Hydrogen in a hard sphere with a field gradient and an electric field

In atomic units and without spin, H = ½p² − 1/r − 6(2z² − x² − y²) + 4z in the continuum ball r < 1, with ψ = 0 at its wall. Enclose E, the lowest level with L_z = 2. Levels are counted within that sector.

Bounds are rounded outwards (lower ones and floors down, upper ones up). Gaps come from the printed numbers.

Split off U = −6(2z² − x² − y²) + 4z, which is at least −12 − 4 = −16 in the ball. The rest separates, and local energies bound its first levels:
level | orbital | at least | with U = −16
1 | 3d | 14.96 | −1.04
2 | 4f | 22.89 | 6.89
3 | 5g | 32.03 | 16.03
4 | 4d | 39.31 | 23.31
5 | 6h | 42.37 | 26.37

Try f = r²(1 − r)Y(2, 2), where Y(ℓ, m) are normalized spherical harmonics with Condon–Shortley signs.
  (2z² − x² − y²)Y(2, 2) = r²[−(4/7)Y(2, 2) + (2√3/7)Y(4, 2)], and ⟨r²⟩ = 28/55.
  zY(2, 2) = r[(√7/7)Y(3, 2)], and ⟨r⟩ = 7/10.
With ⟨½p²⟩ = 18 and ⟨1/r⟩ = 3/2, E ≤ 18 − 1.5 + 96/55 ≤ 18.25, and the variance is 147.1. Temple's bound E ≥ ⟨H⟩ − variance/(ρ − ⟨H⟩) needs a floor ρ under level 2 but above ⟨H⟩, and 6.89 is too low.

To raise it, replace U by sU − 16(1 − s), so that every level rises with s. A floor ρ for one level then stays valid at larger s. There, each negative root of (H − ρ)v = μ(H − ρ)²v in a basis gives a floor ρ + 1/μ for one of the levels below (Lehmann). With 105 polynomials, and each s chosen beforehand from their Ritz values:
s | floor used | new floors, from level 1 | seconds, given the matrices
0.15 | 26.37 for level 5 | 1.58, 9.29, 18.33, 25.90 | 0.006
0.6 | 25.90 for level 4 | 9.35, 16.42, 25.17 | 0.005
1 | 25.17 for level 3 | 16.12, 22.70 | 0.006
With ρ = 22.70 as the floor for level 2, the single function f gives about 18.245 − 147.1/4.455, so E ≥ −15. Two orthogonal functions, each normalized, do better:
function | row of H | row of H² | coefficient
r²(1 − r)Y(2, 2) | 18.2455, 7.5072 | 480.006, 877.363 | 30
r²(1 − r)(r − 7/10)Y(2, 2) | 7.5072, 47.9044 | 877.363, 4027.919 | −7
That mixture has ⟨H⟩ ≈ 15615.2416/949 ≈ 16.4544, ⟨H²⟩ ≈ 260880.971/949 ≈ 274.901 and variance 4.15, so 15.78 ≤ E ≤ 16.46.

Lehmann's lower bound is Temple's for the best mixture. Here it and Ritz's upper bound use polynomials in r, x, y and z that vanish at the wall, and Δ ≈ 6.58 is the distance to level 2.
degree | functions | Lehmann from 22.70 | Ritz | gap/Δ | seconds, given the matrices
3 | 1 | −15 | 19 | 5.2 | 0.004
4 | 3 | 15.79 | 16.36 | 0.087 | 0.005
5 | 6 | 15.82 | 16.20 | 0.058 | 0.004
6 | 10 | 16.117 | 16.131 | 0.0021 | 0.004
7 | 15 | 16.1221 | 16.1268 | 7.1e-4 | 0.005
9 | 28 | 16.125908 | 16.125970 | 9.4e-6 | 0.005
11 | 45 | 16.12596579 | 16.12596616 | 5.6e-8 | 0.005
The first floor, 6.89, is below E itself.

The best function has ⟨2z² − x² − y²⟩ ≈ −0.184 (f has −0.291) and ⟨z⟩ ≈ −0.0924 (f has 0), and its largest weights are 0.9612 on Y(2, 2), 0.0277 on Y(3, 2), 0.0107 on Y(4, 2), 3.3e-4 on Y(5, 2) and 4.8e-5 on Y(6, 2) (uncertified).

Scaling the applied fields:
factor | steps in s | level 2's floor before | after | lower | upper
0.1 | 1 | 21.29 | 22.89 | 15.1132 | 15.1133
0.3 | 1 | 18.09 | 22.87 | 15.3884 | 15.3885
0.7 | 2 | 11.69 | 22.79 | 15.8599 | 15.8600
1 | 3 | 6.89 | 22.70 | 16.1259 | 16.1260
1.3 | 4 | 2.09 | 22.59 | 16.2938 | 16.2939